Sum-rule bounds on the π polarizability of 2-aminothiophene

2-Aminothiophene, C₄H₅NS, is the planar ring S–C(NH₂)–CH–CH–CH, numbered 1 to 5 in that order, with N6 on C2. The ring atoms lie on a circle in the yz plane, with z pointing from its centre to S1 and numbers increasing from +z towards +y, and outside bonds are radial (120° angles within substituents). It has S1–C2 = 1.73, C2–C3 = 1.40, C3–C4 = 1.42, C4–C5 = 1.38, C5–S1 = 1.73, C2–N6 = 1.37, N–H = 1.01 and C–H = 1.09 Å. Ĥ is the Coulomb Hamiltonian of 8 π electrons (44 more are frozen) in 6 orbitals: π₁² π₂² π₃² π₄² of Hartree–Fock (RHF) in cc-pVDZ, and the 2 virtual π combinations closest to the STO-3G space. Its rounded integrals define a finite-basis problem, not the continuum one. Energies are in Eh, with totals counted from E(RHF) = −606.334 Eh. The Fock levels are π₁ −0.545 (30% each on C2 and N6), π₂ −0.452 (44% on N6), π₃ −0.335 (52% on S1), π₄ −0.272 (33% on C5), π₅ 0.245 (35% on C2) and π₆ 0.373 (36% on C4). Percentages are uncertified weights of orbitals on atoms and, below, of vectors in excitations i → a of the RHF determinant (only the largest are listed).

ψ is the lowest of 105 ¹A′ states (in Cs). An excited state n, at ω above it, has strength s = |⟨n|Y|ψ⟩|², where Y sums the electrons' coordinates. Bound α_yy = 2Σs/ω, and likewise α_zz, in atomic units, from the sums m_k = Σsωᵏ, which are expectation values in ψ, and a sharp floor under ω. Bounds are rounded outwards. Widths are taken from the printed bounds; other table entries, intermediate steps and diagnostics use unrounded values.

Y takes ψ into 104 excited ¹A′ states, as 71% π₄ → π₅ and 17% π₃ → π₆. The lowest (46% π₃ → π₅) has ω ≥ Δ = 0.300. Both ψ and Δ come from an untimed diagonalization, and are then verified. The sums are m₀ = 4.31706, m₁ = 1.67953, m₂ = 0.688740 and m₃ = 0.304345. Putting every ω at Δ gives Unsöld's α_yy ≤ 2m₀/Δ = 8.6341/0.300 ≈ 28.8. The mean is a₁ = m₁/m₀ = 0.38904, so by convexity α_yy ≥ 8.6341/0.38904 ≈ 22.1. With the variance b₁² = m₂/m₀ − a₁² ≈ 0.00818, the worst case is a 2×2 matrix with elements a₁, b₁ and a* that has one level at Δ. That needs a* = 0.300 + 0.00818/(0.38904 − 0.300) ≈ 0.3919, so α_yy ≤ 8.6341/(0.38904 − 0.00818/0.3919) ≈ 23.5. From m₃ the true element is a₂ ≈ 0.6411, and 8.6341/(0.38904 − 0.00818/0.6411) ≈ 22.94 is a lower bound again. In general the sums through m_2k fix k Lanczos steps, and α_yy = 2m₀/(a₁ − b₁²/(a₂ − b₂²/…)). As the derivatives of 1/ω alternate in sign, this is too low when cut off after a_k (Gauss), and too high when closed by the a* that puts a pole at Δ (Radau):
k | a_k | b_k | a* | α_yy ≥ | ≤ | width/middle
1 | 0.3890 | 0.09046 | 0.3919 | 22.1 | 23.5 | 6.1%
2 | 0.6411 | 0.3123 | 0.6912 | 22.94 | 23.17 | 1.0%
3 | 1.015 | 0.3077 | 0.5928 | 23.084 | 23.116 | 0.14%
4 | 1.193 | 0.3885 | 0.5513 | 23.0981 | 23.1030 | 0.021%

The 4 steps take 0.5 ms. At k = 2, Gauss puts the rounded strengths 3.912 at 0.360 and 0.405 at 0.670, and Radau 1.669 at 0.300, 2.602 at 0.436 and 0.046 at 0.986. The uncertified spectrum's main lines are 0.328 at 0.300 (46% π₃ → π₅), 2.38 at 0.335 (73% π₄ → π₅) and 1.12 at 0.476 (65% π₃ → π₆). Radau's pole at Δ gives 48% of its bound, but the real level only 9.5% of α_yy. The upper side has 30% of the unrounded slack. The oscillator strengths sum to 2m₁ = 3.36, against 8 active electrons.

Z takes ψ into 104 excited ¹A′ states, as 57% π₃ → π₅ and 33% π₄ → π₆. The lowest (46% π₃ → π₅) has ω ≥ Δ = 0.300. Here m₀ = 3.884, so α_zz ≤ 7.767/0.300 ≈ 25.9, and then:
k | a_k | b_k | a* | α_zz ≥ | ≤ | width/middle
1 | 0.4381 | 0.09407 | 0.3641 | 17.7 | 18.8 | 6.0%
2 | 0.6531 | 0.2616 | 0.5367 | 18.29 | 18.44 | 0.82%
3 | 0.8736 | 0.3767 | 0.7212 | 18.372 | 18.401 | 0.16%

By each table's last row, the difference α_yy − α_zz lies in [4.6971, 4.7310], and its sign is settled at k = 1. At a frequency ν < 0.300, 2/ω becomes 1/(ω − ν) + 1/(ω + ν). At k = 4, the ν² coefficient of α_yy lies in [180.31, 181.06], and α_yy(ν) in:
ν | k = 1 | k = 2 | k = 4
0.09 | [23.4, 25.3] | [24.41, 24.81] | [24.665, 24.680]
0.18 | [28.2, 33.2] | [30.2, 31.9] | [31.17, 31.30]
0.27 | [42.8, 89.9] | [51.1, 78.1] | [59.4, 66.2]